The saturation field of the spin-½ Heisenberg comb on a J₁–J₂ backbone

Each cell n ∈ ℤ has spins aₙ and bₙ of length ½ (ħ = 1), and

H = H₀ − h Sᶻ_total, with H₀ = Σₙ [aₙ·aₙ₊₁ + 0.5 (aₙ·bₙ + aₙ·aₙ₊₂)].

Bracket h_sat, the least h at which the polarized state is a ground state.

Upper bounds are rounded up.

The polarized state has ⟨H₀⟩ = 1/4 + 2 × 0.5 × 1/4 = 0.5 per cell. A magnon (one spin lowered by a step) of momentum k costs an eigenvalue of h + T, where the Hermitian matrix T has

T_aa = −1.75 + cos k + 0.5 cos 2k, T_bb = −0.25, T_ab = 0.25.

With u = cos k, det(h + T) = h² + u²h + uh − 2.5h − 0.25u² − 0.25u + 0.5. This is h(h − 0.5) at k = 0 and h² − 2.5h + 0.5 at k = π. Over all k, the largest root in h occurs at cos k = −1/2. Below it a magnon lowers the energy, so h_sat ≥ h₁ = (11 + √85)/8 ≈ 2.52744.

For each spin let ν = ½ − Sᶻ and β = S⁺. Then, summing the quadratic form over sites, H = const + β†(h + T)β + V, with

V = Σₙ [ν(aₙ)ν(aₙ₊₁) + 0.5 [ν(aₙ)ν(bₙ) + ν(aₙ)ν(aₙ₊₂)]].

Every part is nonnegative at h₁, so h_sat = h₁ exactly.

For comparison, H is the sum of the translates of

K = (1/2) (a₁·a₂ + a₂·a₃ + a₁·a₃) + (1/4) (a₁·b₁ + a₂·b₂) − h[(1/3) (aᶻ₁ + aᶻ₂ + aᶻ₃) + (1/2) (bᶻ₁ + bᶻ₂)],

whose polarized state lies below all its states with 1, 2, 3 and 4 magnons beyond h ≈ 2.664, 1.563, 0.928 and 0.539 respectively (no larger number needs more than the highest of these), so h_sat ≤ 2.664. Adding to K the best terms that cancel between translates gives 2.52745.

With coupling g on aₙ·bₙ + aₙ·aₙ₊₂, the cluster b₁…b₄ confirms each h₁ as h_sat to 0.00001:

g | h₁ | reached at
−0.5 | (3 + √17)/4 ≈ 1.7808 | k = π
0.25 | (9 + √65)/8 ≈ 2.1328 | k = π
0.75 | (41 + √1105)/24 ≈ 3.0934 | cos k = −1/3
1 | (33 + √689)/16 ≈ 3.7031 | cos k = −1/4
1.5 | (67 + 5√109)/24 ≈ 4.9667 | cos k = −1/6
2 | (113 + √7585)/32 ≈ 6.2529 | cos k = −1/8